Ground-state bootstrap of a Kerr oscillator with one- and three-photon driving

A bosonic mode a has, with no cut-off on the number of quanta,
  H = a†²a² − 4a†a − 0.25(a† + a) − 0.5(a†³ + a³).
Bound its lowest eigenvalue E₀ on both sides.

Bounds, including derived ones, are rounded outwards (lower ones down, upper ones up). Widths and growth factors come from the printed numbers, and keep two significant digits.

Means are taken in a ground state, averaged over complex conjugation, so they are real. The equation of motion is
  [a, H] = 2a†a² − 1.5a†² − 4a − 0.25
For y(m, n) = ⟨a†ᵐaⁿ⟩, stationarity is the recursion
  2(m − n) y(m + 1, n + 1) + 1.5n y(m + 2, n − 1) − 1.5m y(m − 1, n + 2) + (m − n)(m + n − 5) y(m, n) + 1.5n(n − 1) y(m + 1, n − 2) + 0.25n y(m, n − 1) − 0.25m y(m − 1, n) − 1.5m(m − 1) y(m − 2, n + 1) + 0.5n(n − 2)(n − 1) y(m, n − 3) − 0.5m(m − 2)(m − 1) y(m − 3, n) = 0
Some of its first cases, as ⟨[O, H]⟩ = 0, are
  O = a: 2⟨a†a²⟩ − 1.5⟨a²⟩ − 4⟨a⟩ − 0.25 = 0
  O = a²: 4⟨a†a³⟩ − 3⟨a†a²⟩ − 6⟨a²⟩ − 3.5⟨a⟩ = 0
  O = a†a²: 2⟨a†²a³⟩ + 1.5⟨a⁴⟩ − 3⟨a†a³⟩ − 2⟨a†a²⟩ − 2.75⟨a²⟩ − 0.5⟨a†a⟩ = 0
  O = a³: 6⟨a†a⁴⟩ − 4.5⟨a†²a²⟩ − 6⟨a³⟩ − 0.75⟨a²⟩ − 9⟨a†a⟩ − 3 = 0
No operator lowers the ground energy, so ⟨O†[H, O]⟩ ≥ 0:
  O = a: −2⟨a†²a²⟩ + 1.5⟨a³⟩ + 4⟨a†a⟩ + 0.25⟨a⟩ ≥ 0
  O = a†: 2⟨a†²a²⟩ − 1.5⟨a³⟩ − 0.25⟨a⟩ − 4 ≥ 0
  O = a†a: 4.5⟨a³⟩ + 0.25⟨a⟩ ≥ 0
  O = a²: −4⟨a†³a³⟩ + 3⟨a†a⁴⟩ + 6⟨a†²a²⟩ + 3⟨a³⟩ + 0.5⟨a†a²⟩ ≥ 0
  O = a†²: 4⟨a†³a³⟩ − 3⟨a†a⁴⟩ + 18⟨a†²a²⟩ − 9⟨a³⟩ − 0.5⟨a†a²⟩ − ⟨a⟩ − 12 ≥ 0

For a short certificate, H equals −12.3 + v†Gv, where the positive pivots of G's Gaussian elimination show that it is a sum of squares:
  v = (a², a†a, a, a†, 1), G = [0.339, 0, −0.0557, −0.5, −0.056; 0, 0.661, 0.1567, −0.101, −2.74; −0.0557, 0.1567, 0.06, 0.056, −0.647; −0.5, −0.101, 0.056, 0.759, 0.498; −0.056, −2.74, −0.647, 0.498, 11.541], pivots ≈ 0.34, 0.66, 0.014, 0.0057, 0.17
So E₀ ≥ −12.3.

By themselves, squares O†O with O above degree 2 add nothing, since their leading terms can't cancel. They count in the rows that impose both ⟨O†O⟩ ≥ 0 and ⟨O†[H, O]⟩ ≥ 0. The table has the least and greatest ⟨H⟩ that the constraints allow, for all O up to a degree, from exactly checked semidefinite duals. The width between them is relative to 0.249, the best upper bound's gain over the best coherent state, whose energy is about −9.234.

constraints | free moments | lower | upper | width | seconds
squares only | 8 | −11.804 | none | — | 0.02
both, degree 2 | 8 | −11.804 | −2.476 | 37 | 0.04
both, degree 3 | 11 | −9.763 | −4.281 | 22 | 0.06
both, degree 4 | 14 | −9.4875 | −7.381 | 8.5 | 0.1
both, degree 5 | 17 | −9.4832433 | −8.226 | 5.0 | 0.2
both, degree 6 | 20 | −9.483240945 | −9.4778 | 0.022 | 0.5
both, degree 7 | 23 | −9.483240945 | −9.483240944 | 4.0×10⁻⁹ | 1

A trial state with 70 oscillator states gives E₀ ≤ −9.483240944. With constraints left out at degree 6, and a looser tolerance that alone can cost up to 3×10⁻⁹, each bound's distance from the opposite end of the best interval, [−9.483240945, −9.483240944], grows by the factor in brackets:

restriction | lower | upper
O above degree 2 only annihilates | −10.355 (×8.7×10⁸) | −2.748 (×1200)
O above degree 2 has at most one creation operator | −9.4849 (×1.7×10⁶) | −7.694 (×330)
⟨O†[H, O]⟩ ≥ 0 only to degree 5, stationarity kept | −9.483240946 (×2.0) | −9.371 (×21)
⟨O†O⟩ only to degree 5 | −9.483240948 (×4.0) | −8.396 (×200)

With ⟨H⟩ at most the trial state's energy, the constraints bound other means, beside uncertified values.

mean of | certified at degree 6 | an optimum with squares only
a†a | [3.49878, 3.49879] | 4.02
a†²a² | [11.29878, 11.29879] | 12.17
a† + a | [3.59625, 3.59626] | 0.46
a†² + a² | [6.34810, 6.34812] | 0.53

The best coherent state, rounded to a = 1.9, gives E₀ ≤ −9.216. The ratio ⟨a†²a²⟩/⟨a†a⟩² is in [0.9229, 0.9230], so the number distribution is narrower than Poisson's.